Testing second-order perturbation theory for a hindered plane rotor

(a) A plane rotor has H = −d²/dθ² + V with V = −2 cos θ − (1/2) cos 2θ, on 2π-periodic functions and in units of its rotational constant. E₀ is its lowest energy among states odd in θ. Let C be the energy through second order in P = V. First order is too high and the second-order term is negative, which suggests E₀ ≥ C. Prove or refute this.
(b) As in (a), with V = −2 cos θ − 3 cos 2θ.

Bounds are rounded outwards (lower ones down, upper ones up), and in the proof C is rounded towards E₀. Gaps and percentages come from the rounded numbers as printed.

(a) Writing ψ = f(θ) sin θ turns H into −∇² + V on f, where ∇²f = f″ + 2f′ cot θ, with weight sin²θ, and V gains the constant 1. With c = cos θ ∈ [−1, 1] and the constant 1 included, V = −c² − 2c + 3/2.

Without P = −c² − 2c + 1/2 the state is φ = 1, at energy 1. Averaging over the normalized measure, ⟨cⁿ⁺²⟩/⟨cⁿ⟩ = (n + 1)/(n + 4) and odd moments vanish, so ⟨c²⟩ = 1/4 and ⟨c⁴⟩ = 1/8. Then the first order is ⟨−c² − 2c + 1/2⟩ = −1/4 + 1/2 = 1/4. The correction gφ solves −∇²g = c² + 2c − 1/4, and matching powers gives g = c²/8 + 2c/3. The second order is
  ⟨g(P − 1/4)⟩ = ⟨−c⁴/8 − 11c³/12 − 125c²/96 + c/6⟩ = −1/64 − 125/384 = −131/384
so C = 1 + 1/4 − 131/384 = 349/384 > 0.9088.

Take f = 1 + 2c/3 + c²/3, so that f′ = (−2c/3 − 2/3) sin θ. Averaging over the normalized measure, ⟨cⁿ⁺²⟩/⟨cⁿ⟩ = (n + 1)/(n + 4) and odd moments vanish, so ⟨c²⟩ = 1/4, ⟨c⁴⟩ = 1/8 and ⟨c⁶⟩ = 5/64. Then
  norm = ⟨c⁴/9 + 4c³/9 + 10c²/9 + 4c/3 + 1⟩ = 1/72 + 5/18 + 1 = 31/24
  kinetic = ⟨−4c⁴/9 − 8c³/9 + 8c/9 + 4/9⟩ = −1/18 + 4/9 = 7/18
  potential = ⟨−c⁶/9 − 2c⁵/3 − 11c⁴/6 − 26c³/9 − 2c² + 3/2⟩ = −5/576 − 11/48 − 1/2 + 3/2 = 439/576
and E₀ ≤ (7/18 + 439/576)/(31/24) = 221/248 < 0.8912. That is less than C, so the claim is false.

A valid lower bound. For real W(θ), integrating ‖f′ + Wf‖² by parts gives H = A†A + U, with A = d/dθ + W and U = V + div W − W², where div W = W′ + 2W cot θ. As A†A ≥ 0, E₀ ≥ inf U, and a number lies under U if the difference can be written with no negative term. With W = (bc + a) sin θ, U = b²c⁴ + 2abc³ + (a² − b² + 4b − 1)c² + (−2ab + 3a − 2)c − a² − b + 3/2, and inf U is largest near a = 0.682 and b = 0.133. For W = (7c/50 + 17/25) sin θ,
  div W = 14c²/25 + 51c/25 − 7/50 and W² = −49c⁴/2500 − 119c³/625 − 1107c²/2500 + 119c/625 + 289/625
  U = 49c⁴/2500 + 119c³/625 + 7c²/2500 − 94c/625 + 561/625
  U − 271/320 = (c − 1/2)²[(c + 1)(49c/2500 + 119/625) + 1/80] + c²/200 ≥ 0
so E₀ ≥ 271/320 > 0.8468.

So 0.8468 ≤ E₀ ≤ 0.8912, a gap of 1.3% of the height above the bottom of the well (3.39). Numerically (uncertified) E₀ ≈ 0.88536. On the same scale the lower bound misses it by 1.1%, and the upper by 0.17%. C ≈ 0.90885 lies above the numerical E₀ by 0.69% of that scale.

(b) With c = cos θ ∈ [−1, 1] and the constant 1 included, V = −6c² − 2c + 4.

Without P = −6c² − 2c + 3 the state is φ = 1, at energy 1. Averaging over the normalized measure, ⟨cⁿ⁺²⟩/⟨cⁿ⟩ = (n + 1)/(n + 4) and odd moments vanish, so ⟨c²⟩ = 1/4 and ⟨c⁴⟩ = 1/8. Then the first order is ⟨−6c² − 2c + 3⟩ = −3/2 + 3 = 3/2. The correction gφ solves −∇²g = 6c² + 2c − 3/2, and matching powers gives g = 3c²/4 + 2c/3. The second order is
  ⟨g(P − 3/2)⟩ = ⟨−9c⁴/2 − 11c³/2 − 5c²/24 + c⟩ = −9/16 − 5/96 = −59/96
so C = 1 + 3/2 − 59/96 = 181/96 > 1.885.

Take f = 1 + 2c + 2c², so that f′ = (−4c − 2) sin θ. Averaging over the normalized measure, ⟨cⁿ⁺²⟩/⟨cⁿ⟩ = (n + 1)/(n + 4) and odd moments vanish, so ⟨c²⟩ = 1/4, ⟨c⁴⟩ = 1/8 and ⟨c⁶⟩ = 5/64. Then
  norm = ⟨4c⁴ + 8c³ + 8c² + 4c + 1⟩ = 1/2 + 2 + 1 = 7/2
  kinetic = ⟨−16c⁴ − 16c³ + 12c² + 16c + 4⟩ = −2 + 3 + 4 = 5
  potential = ⟨−24c⁶ − 56c⁵ − 48c⁴ − 8c³ + 18c² + 14c + 4⟩ = −15/8 − 6 + 9/2 + 4 = 5/8
and E₀ ≤ (5 + 5/8)/(7/2) = 45/28 < 1.608. That is less than C, so the claim is false.

A valid lower bound. With W = (kc² + bc + a) sin θ, U = k²c⁶ + 2bkc⁵ + (2ak + b² − k²)c⁴ + (2ab − 2bk + 5k)c³ + (a² − 2ak − b² + 4b − 6)c² + (−2ab + 3a − 2k − 2)c − a² − b + 4, and inf U is largest near a = 1.09, b = 1.20 and k = −0.469. For W = (−12c²/25 + 61c/50 + 27/25) sin θ,
  div W = −12c³/5 + 122c²/25 + 21c/5 − 61/50 and W² = −144c⁶/625 + 732c⁵/625 − 553c⁴/2500 − 2379c³/625 − 1787c²/2500 + 1647c/625 + 729/625
  U = 144c⁶/625 − 732c⁵/625 + 553c⁴/2500 + 879c³/625 − 1013c²/2500 − 272c/625 + 2017/1250
  U − 29/20 = (c − 1/2)²[(1 − c)[(c + 3/4)²(106631/107500 − 144c/625) + (6889/107500)(c + 335/332)²] + 623/21200] + (121/132500)(c + 31/44)² ≥ 0
so E₀ ≥ 29/20 = 1.45.

So 1.450 ≤ E₀ ≤ 1.608, a gap of 2.4% of the height above the bottom of the well (6.50). Numerically (uncertified) E₀ ≈ 1.5000. On the same scale the lower bound misses it by 0.77%, and the upper by 1.7%. C ≈ 1.8854 lies above the numerical E₀ by 5.9% of that scale.